Blume–Emery–Griffiths model on the trillium lattice, with J₁, J₂, K₁ and D

The infinite trillium lattice has sites (2,1,−1), (0,0,0), (−1,2,1), (1,−1,2), repeated with periods (4,0,0), (0,4,0) and (0,0,4), with metric R² = x² + y² + z². Each site has a spin S = 0 or ±1, and H = Σ J SᵢSⱼ + Σ K Sᵢ²Sⱼ² + Σ D Sᵢ², counting each pair once, with couplings labelled by symmetry class.

class | R² | example | pairs per site
1 | 6 | (2,1,−1) to (0,0,0) | 3
2 | 14 | (0,0,0) to (3,2,1) | 6

Bound the ground-state energy per site, E₀, for (J₁, J₂, K₁, D) = (12, −4, −3, −5), (−5, 1, 1, 4), (5, −1, 1, 3) and (−5, 3, 5, 2).

With spatial averages Q = ⟨S²⟩, C = ⟨SᵢSⱼ⟩ and X = ⟨Sᵢ²Sⱼ²⟩, the energy per site is E = 3J₁C₁ + 6J₂C₂ + 3K₁X₁ + DQ. An inequality that holds in every state of a small cluster can be averaged over all the cluster's symmetry images. That makes it a linear constraint on these moments in any configuration, periodic or not. Below, a, b, c, … are the values on a cluster's sites, in order, and brackets give the classes of their pairs. Each step adds a constraint that the last optimum violates, and minimizes E again. The steps were picked from a wider search, with the final certificate known.

For (12, −4, −3, −5), E = −5Q + 36C₁ − 24C₂ − 9X₁. Term by term, E ≥ −74 at the moments (Q, C₁, C₂, X₁) = (1, −1, 1, 1).
On the triangle a (0,0,0), b (3,2,1), c (1,3,2) [bc in class 1; ab, ac in 2], the integer N = b+c−2a has ⟨N⟩ = 0 and ⟨N²⟩ = 6Q + 2C₁ − 8C₂, so N(N−1) ≥ 0 gives L₁ = 3Q + C₁ − 4C₂ ≥ 0. It was −2 at the last optimum; now linear programming gives E ≥ −62 at (1, −1, 1/2, 1).
On the equilateral triangle a (−2,1,−1), b (0,0,0), c (−1,2,1) [all pairs in class 1], 2a² + 2b² + 2c² + 3ab + 3ac + 3bc − a²b² − a²c² − b²c² ≥ 0 in all 3³ states, so L₂ = 2Q + 3C₁ − X₁ ≥ 0. It was −2; now E ≥ −43 at (1, −2/3, 7/12, 0).
On (2,1,−1), (0,0,0) [in class 1], −a² − b² + a²b² ≥ −1 in all 3² states, so L₃ = 1 − 2Q + X₁ ≥ 0. It was −1; now E ≥ −42 at (1, −1/3, 2/3, 1).
On the sites of L₁, b² + c² − ab − ac + bc − b²c² ≥ 0 in all 3³ states, so L₄ = 2Q + C₁ − 2C₂ − X₁ ≥ 0. It was −2/3; now E ≥ −34 at (1, −1/3, 1/3, 1).
The certificate is E + 34 = 8L₂ + 11L₃ + 12L₄ + 23(1 − Q), in which no term is negative. From above, a search of periodic cells suggests S = −1 where 2x + y + z ≡ 0, 5, 7 mod 8; otherwise S = +1 (8-site cell). Per cell SᵢSⱼ sums to −8 over 24 and 16 over 48 pairs, which matches the optimum, so E₀ = −34.
Relative to the ordering energy (a uniformly random configuration’s energy minus this one’s), −22/3 + 34 = 80/3, the gap went 150%, 105%, 34%, 30%, 0, and dropping one constraint reopens it to 60% (L₂), 34% (L₃) or 30% (L₄). For general couplings the multipliers are J₁ + J₂ on L₂, J₁ − 2J₂ + 3K₁ on L₃, −3J₂ on L₄ and −6K₁ − D on (1 − Q). Varying D alone, the proof holds for D ≤ 18.

For (−5, 1, 1, 4), E = 4Q − 15C₁ + 6C₂ + 3X₁. With L₁ to L₄, E ≥ −21 at (0, 1, −1, 0).
On the sites of L₃, (a−b)(a−b−1) ≥ 0 gives L₅ = Q − C₁ ≥ 0. It was −1; now E ≥ −14 at (1, 1, −1, 1).
On (2,1,−1), (0,0,0), (−1,2,1) [ab, bc in 1; ac in 2], (2b−a−c)(2b−a−c−1) ≥ 0 gives L₆ = 3Q − 4C₁ + C₂ ≥ 0. It was −2; now E ≥ −13/2 at (1, 1/2, −1, 1).
On the tetrahedron a (2,1,−1), b (0,0,0), c (−1,2,1), d (1,−1,2) [ab, bc, bd in 1; ac, ad, cd in 2], 2b² − 2ab + ac + ad − 2bc − 2bd + cd ≥ −1 in all 3⁴ states, so L₇ = 1 + 2Q − 6C₁ + 3C₂ ≥ 0. It was −3; now E ≥ −13/4 at (1/2, 5/12, 1/6, 0).
On the sites of L₃, −ab + a²b² ≥ 0 in all 3² states, so L₈ = −C₁ + X₁ ≥ 0. It was −5/12; now E ≥ −2 at (1/7, 0, −3/7, 0).
The certificate is E + 2 = 2L₇ + 3L₈. Take S = +1 everywhere. Per cell SᵢSⱼ sums to 12 over 12 and 24 over 24 pairs, and the moments are (1, 1, 1, 1), so E₀ = −2.
Relative to the ordering energy, 4 + 2 = 6, the gap went 317%, 200%, 75%, 21%, 0, and dropping one constraint reopens it to 75% (L₇) or 21% (L₈).

For (5, −1, 1, 3), E = 3Q + 15C₁ − 6C₂ + 3X₁. With L₁ to L₈, E ≥ −21/4 at (1/2, −1/3, 7/24, 0).
On the sites of L₃, ab + a²b² ≥ 0 in all 3² states, so L₉ = C₁ + X₁ ≥ 0. It was −1/3; now E ≥ −4 at (2/3, −1/3, 1/3, 1/3).
On the tetrahedron a (0,0,0), b (3,2,1), c (1,3,2), d (2,1,3) [bc, bd, cd in 1; ab, ac, ad in 2], b² + c² + d² − ab − ac − ad + 2bc + 2bd + 2cd ≥ 0 in all 3⁴ states, so L₁₀ = Q + 2C₁ − C₂ ≥ 0. It was −1/3; now E ≥ −2 at (2/3, −1/3, 0, 1/3).
The certificate is E + 2 = (1/2)L₂ + 2L₃ + (3/2)L₉ + 6L₁₀. Take S = −1 where z ≡ 0 mod 3; S = +1 for 1; otherwise S = 0 (12-site cell). Per cell SᵢSⱼ sums to −12 over 36 and 0 over 72 pairs, which matches the optimum, so E₀ = −2.
Relative to the ordering energy, 10/3 + 2 = 16/3, the gap went 61%, 38%, 0, and dropping one constraint reopens it to 19% (L₂), 19% (L₃), 9.4% (L₉) or 38% (L₁₀). As Q = 2/3 − (1/6)L₂ − (2/3)L₃ + (1/2)L₉, any configuration within ε of E₀ has 2/3 − (1/3)ε ≤ Q ≤ 2/3 + (1/3)ε.

For (−5, 3, 5, 2), E = 2Q − 15C₁ + 18C₂ + 15X₁. With L₁ to L₁₀, E ≥ −88/7 at (4/7, −1/7, −1, 1/7).
On (0,0,0), (3,2,1) [in class 2], b² + ab ≥ 0 in all 3² states, so L₁₁ = Q + C₂ ≥ 0. It was −3/7; now E ≥ −112/13 at (7/13, 1/13, −7/13, 1/13).
On the sites of L₇, a² + c² + d² − ab + 2ac + 2ad − bc − bd + 2cd ≥ 0 in all 3⁴ states, so L₁₂ = Q − C₁ + 2C₂ ≥ 0. It was −8/13; now E ≥ −7/2 at (1/2, 0, −1/4, 0).
On the sites of L₂, −a² − b² − c² + a²b² + a²c² + b²c² ≥ −1 in all 3³ states, so L₁₃ = 1 − 3Q + 3X₁ ≥ 0. It was −1/2; now E ≥ −7/3 at (1/3, 0, −1/6, 0).
On a (1,−1,−2), b (−2,1,−1), c (2,1,−1), d (0,0,0), e (−1,−2,1), f (−1,2,1), g (1,−1,2), add these lines, whose means follow the arrows:
  −2d² → −2Q
  −(ad + bd + cd + de + df + dg) → −6C₁
  2(ab + ae + be + cf + cg + fg) → 12C₂
  2(a²c² + b²f² + e²g²) + a²d² + b²d² + c²d² + d²e² + d²f² + d²g² → 12X₁
Over 3⁷ states the least sum is −2, so L₁₄ = 1 − Q − 3C₁ + 6C₂ + 6X₁ ≥ 0. It was −1/3; now E ≥ −2 at (1/2, 1/6, −1/6, 1/6).
The certificate is E + 2 = 6L₈ + 6L₁₂ + L₁₃ + L₁₄. Take S = −1 where y + z ≡ 0 mod 8; S = +1 for 4; otherwise S = 0 (8-site cell). Per cell SᵢSⱼ sums to 4 over 24 and −8 over 48 pairs, which matches the optimum, so E₀ = −2.
Relative to the ordering energy, 8 + 2 = 10, the gap went 106%, 66%, 15%, 3.3%, 0, and dropping one constraint reopens it to 9.7% (L₈), 11% (L₁₂), 1.3% (L₁₃) or 3.3% (L₁₄). The simpler choice of S = 0 everywhere has moments (0, 0, 0, 0), so the certificate's nonzero terms are L₁₃ = 1 and L₁₄ = 1, and it lies 1 + 1 = 2 above the lower bound.

The searches whose results were kept took 0.4 s.